Certifying the spin gap of a seven-site cluster with 16 bonds in the Hubbard model

The seven sites have one orbital each, and the 16 bonds are 1–2–…–7, 1–4, 1–6, 1–7, 2–4, 2–6, 2–7, 3–7, 4–6, 4–7 and 5–7. The Hamiltonian is H = −t Σ hᵢⱼ + U Σ nᵢ↑nᵢ↓, where hᵢⱼ = Σσ (c†ᵢσ cⱼσ + h.c.) hops along a bond. Here t = −1 and U = 2, so energies are in units of |t|.

For seven electrons in this finite lattice model, E(S) is the lowest energy with total spin S. Which spin lies lowest, and by how much?

Bounds are rounded outwards (lower ones down, upper ones up, after a tiny safety margin that can shift even round values). Gaps and percentages come from the rounded numbers.

The one-electron levels are −2, −1.618, −1 (twice), 0.209, 0.618 and 4.791, so seven free electrons leave an open shell, with three in the two orbitals at −1. That level is spanned by |1⟩ − |2⟩ + |4⟩ − |6⟩ and |4⟩ − |7⟩. The odd ring on sites 1, 4 and 6 puts the graph outside Lieb's theorem.

S | multiplets | free electrons | E(S) ≤ (numerical eigenvector)
1/2 | 784 | −10.24 | −7.244
3/2 | 392 | −9.03 | −6.562
5/2 | 48 | −6.79 | −5.144
7/2 | 1 | 0.00 | 0.001

The trial states suggest Δ = E(3/2) − E(1/2) ≈ 0.682, but a positive lower bound on Δ needs a lower bound on E(3/2) above −7.244. We minimize ⟨H⟩ over moments for which ⟨A†B⟩ is a positive semidefinite matrix, and verify the dual solution in interval arithmetic. The sector enters as ⟨A†Z⟩ = 0 for Z = Σnᵢ − 7 and the total Sᶻ − S and S⁺, which annihilate a multiplet's top state. Moments are averaged over the four permutations of the sites that preserve H. Rung 0 draws A and B from 1, cᵢσ, nᵢ, nᵢ↑nᵢ↓, cᵢ↑cᵢ↓ and the spins Sᵢ, and each later rung adds a family, all together with adjoints, spin-rotated images and i ↔ j.

rung | added | moments | seconds | E(1/2) ≥ | E(3/2) ≥ | Δ ≥ | Δ ≤
0 | – | 133 and 133 | 0.07 | −9.937 | −8.992 | −1.748 | 3.375
1 | nᵢ↓cᵢ↑ on the 7 sites | 187 and 187 | 0.09 | −7.734 | −6.917 | 0.327 | 1.172
2 | Sᶻᵢcⱼ↑ + S⁻ᵢcⱼ↓ on the 16 bonds | 634 and 634 | 0.7 | −7.362 | −6.716 | 0.528 | 0.800
3 | Sᶻᵢcₖ↑ + S⁻ᵢcₖ↓ on the 5 pairs i, k two bonds apart | 901 and 901 | 2.5 | −7.312 | −6.661 | 0.583 | 0.750
4 | c†ⱼ↓cᵢ↑cᵢ↓ on the 16 bonds | 1587 and 1587 | 5.0 | −7.291 | −6.629 | 0.615 | 0.729
5 | c†ᵢσ cⱼσ′ and cᵢσ cⱼσ′ on the 16 bonds | 1801 and 1801 | 9.0 | −7.275 | −6.591 | 0.653 | 0.713
6 | nᵢcⱼ↑ on the 16 bonds | 2560 and 2560 | 21 | −7.266 | −6.582 | 0.662 | 0.704

Rung 1 is the first to prove Δ > 0, and the last bracket is 6.2% as wide as the expected gap. For the other spins, rung 0 without the condition on S⁺ gives E(S) ≥ −6.547 for all S ≥ 5/2. So the ground state is a doublet, and these bounds put every other spin at least 0.662 higher. Here the sectors are small enough for verified Cholesky factorizations of H − E. With the numerical eigenvectors they give −7.2441 ≤ E(1/2) ≤ −7.2440 and −6.5629 ≤ E(3/2) ≤ −6.5628, so 0.6811 ≤ Δ ≤ 0.6813. The differences of each rung's two lower bounds, 0.817, 0.646, 0.651, 0.662, 0.684 and 0.684 from rung 1 on, are only estimates. At rung 5, a rotation-invariant mixture with only ⟨S²⟩ ≥ 15/4 has 783 moments and gives E(3/2) ≥ −6.791, a loss of 0.200. Keeping Sᶻ = 3/2 but dropping the condition on S⁺ gives −6.591, with no loss at these digits.

Some uncertified moments at rung 6, beside the symmetry-averaged trial states', are:

moment | S = 1/2, optimum | S = 1/2, trial | S = 3/2, optimum | S = 3/2, trial
⟨Sᶻ₁⟩ | −0.019 | −0.015 | 0.358 | 0.361
⟨Sᶻ₂⟩ | 0.016 | 0.014 | 0.179 | 0.179
⟨Sᶻ₃⟩ | −0.026 | −0.028 | 0.078 | 0.075
⟨Sᶻ₄⟩ | 0.270 | 0.272 | 0.314 | 0.315
⟨h₁₂⟩ | −1.121 | −1.140 | −0.319 | −0.314
⟨h₁₄⟩ | −0.142 | −0.134 | −0.605 | −0.610
⟨h₂₃⟩ | −0.893 | −0.893 | −1.072 | −1.090
⟨h₂₄⟩ | −0.483 | −0.486 | −0.332 | −0.330
⟨h₂₆⟩ | −0.235 | −0.228 | −0.699 | −0.703
⟨h₃₄⟩ | −0.814 | −0.819 | −0.655 | −0.656
⟨h₄₇⟩ | −0.009 | −0.002 | −0.045 | −0.045
electrons per orbital at −2.000 | 1.945 | 1.948 | 1.951 | 1.956
electrons per orbital at −1.618 | 1.928 | 1.933 | 1.927 | 1.935
electrons per orbital at −1.000 | 1.450 | 1.458 | 1.009 | 1.006
electrons per orbital at 0.209 | 0.129 | 0.114 | 0.981 | 0.993
electrons per orbital at 0.618 | 0.077 | 0.070 | 0.105 | 0.088

For other values of U the first rungs give these lower bounds on Δ.

U | E(1/2) ≤ | E(3/2) ≤ | difference | rung 1 | rung 2 | rung 3 | rung 4 | rung 5 | rung 6
−8 | −29.760 | −22.892 | 6.868 | 5.886 | 6.116 | 6.287 | 6.416 | 6.559 | 6.633
−2 | −14.364 | −12.054 | 2.310 | 1.985 | 2.092 | 2.154 | 2.216 | 2.276 | 2.288
1 | −8.626 | −7.718 | 0.908 | 0.794 | 0.857 | 0.877 | 0.889 | 0.903 | 0.905
4 | −5.148 | −4.724 | 0.424 | −0.476 | 0.101 | 0.199 | 0.255 | 0.313 | 0.336
8 | −3.047 | −2.677 | 0.370 | −0.973 | 0.025 | 0.133 | 0.170 | 0.213 | 0.234
16 | −1.688 | −1.439 | 0.249 | −0.776 | 0.140 | 0.206 | 0.212 | 0.227 | 0.230